Hydrogen in a hard sphere with a field gradient and a tetrahedral field

In atomic units and without spin, H = ½p² − 1/r − 0.2(2z² − x² − y²) + 0.5(x²z − y²z) in the continuum ball r < 2, with ψ = 0 at its wall. Enclose E, the lowest level with L_z ≡ 0 mod 2 and even parity in y. Levels are counted within that sector.

Bounds are rounded outwards (lower ones and floors down, upper ones up). Gaps come from the printed numbers.

Split off U = −0.2(2z² − x² − y²) + 0.5(x²z − y²z), which is at least −1.6 − 1.54 = −3.14 in the ball. The rest separates, and local energies bound its first levels:
level | orbital (m) | at least | with U = −3.14
1 | 1s | −0.126 | −3.266
2 | 2p (0) | 1.576 | −1.564
3 | 3d (0) | 3.327 | 0.187
4 | 3d (2) | 3.327 | 0.187
5 | 2s | 3.327 | 0.187
6 | 4f (0) | 5.342 | 2.202

Try f = (2 − r)Y(0, 0), where Y(ℓ, m) are normalized spherical harmonics with Condon–Shortley signs, taken real and going as cos mφ.
  (2z² − x² − y²)Y(0, 0) = r²[(2√5/5)Y(2, 0)], and ⟨r²⟩ = 8/7.
  (x²z − y²z)Y(0, 0) = r³[(2√105/105)Y(3, 2)], and ⟨r³⟩ = 10/7.
With ⟨½p²⟩ = 5/4 and ⟨1/r⟩ = 5/4, E ≤ 1.25 − 1.25 ≤ 0.000, and the variance is 0.7229. Temple's bound E ≥ ⟨H⟩ − variance/(ρ − ⟨H⟩) needs a floor ρ under level 2 but above ⟨H⟩, and −1.564 is too low.

To raise it, replace U by sU − 3.14(1 − s), so that every level rises with s. A floor ρ for one level then stays valid at larger s. There, each negative root of (H − ρ)v = μ(H − ρ)²v in a basis gives a floor ρ + 1/μ for one of the levels below (Lehmann). With 308 polynomials, and each s chosen beforehand from their Ritz values:
s | floor used | new floors, from level 1 | seconds, given the matrices
0.55 | 2.202 for level 6 | −1.543, 0.029, 1.711, 1.996, 2.014 | 0.03
0.6 | 1.996 for level 4 | −1.387, 0.173, 1.849 | 0.03
1 | 1.849 for level 3 | −0.142, 1.318 | 0.03
With ρ = 1.318 as the floor for level 2, the single function f gives E ≥ 0.0000 − 0.7229/1.318 ≥ −0.55. Three orthogonal functions, each normalized, do better:
function | row of H | row of H² | coefficient
(2 − r)Y(0, 0) | 0, 0.6614, −0.2469 | 0.7229, 3.4206, −1.0535 | 30
(2 − r)(r − 1)Y(0, 0) | 0.6614, 3.5000, −0.2613 | 3.4206, 20.3054, −2.5368 | −5
r²(2 − r)Y(2, 0) | −0.2469, −0.2613, 3.5173 | −1.0535, −2.5368, 20.9434 | 1
That mixture has ⟨H⟩ ≈ −119.6037/926 ≈ −0.1292, ⟨H²⟩ ≈ 115.1664/926 ≈ 0.1244 and variance 0.108, so −0.204 ≤ E ≤ −0.129.

Lehmann's lower bound is Temple's for the best mixture. Here it and Ritz's upper bound use polynomials in r, x, y and z that vanish at the wall, and Δ ≈ 1.46 is the distance to level 2.
degree | functions | Lehmann from 1.318 | Ritz | gap/Δ | seconds, given the matrices
1 | 1 | −0.55 | 0.01 | 0.38 | 0.003
2 | 3 | −0.210 | −0.120 | 0.062 | 0.003
3 | 7 | −0.162 | −0.135 | 0.018 | 0.003
4 | 13 | −0.1471 | −0.1405 | 0.0045 | 0.004
5 | 22 | −0.14145 | −0.14107 | 2.6e-4 | 0.003
7 | 50 | −0.141133 | −0.141115 | 1.2e-5 | 0.005
9 | 95 | −0.14111675 | −0.14111655 | 1.4e-7 | 0.008
The first floor, −1.564, is below E itself.

The best function has ⟨2z² − x² − y²⟩ ≈ 0.127 (f has 0) and ⟨x²z − y²z⟩ ≈ −0.0158 (f has 0), and its largest weights are 0.99552 on Y(0, 0), 0.00375 on Y(2, 0), 7.2e-4 on Y(3, 2), 3.1e-6 on Y(5, 2) and 2.7e-6 on Y(4, 0) (uncertified).

Scaling the applied fields:
factor | steps in s | level 2's floor before | after | lower | upper
0.1 | 1 | 1.262 | 1.553 | −0.12516 | −0.12515
0.3 | 1 | 0.634 | 1.505 | −0.12640 | −0.12639
0.7 | 3 | −0.622 | 1.402 | −0.13276 | −0.13275
1 | 3 | −1.564 | 1.318 | −0.14112 | −0.14111
1.3 | 4 | −2.506 | 1.229 | −0.15279 | −0.15278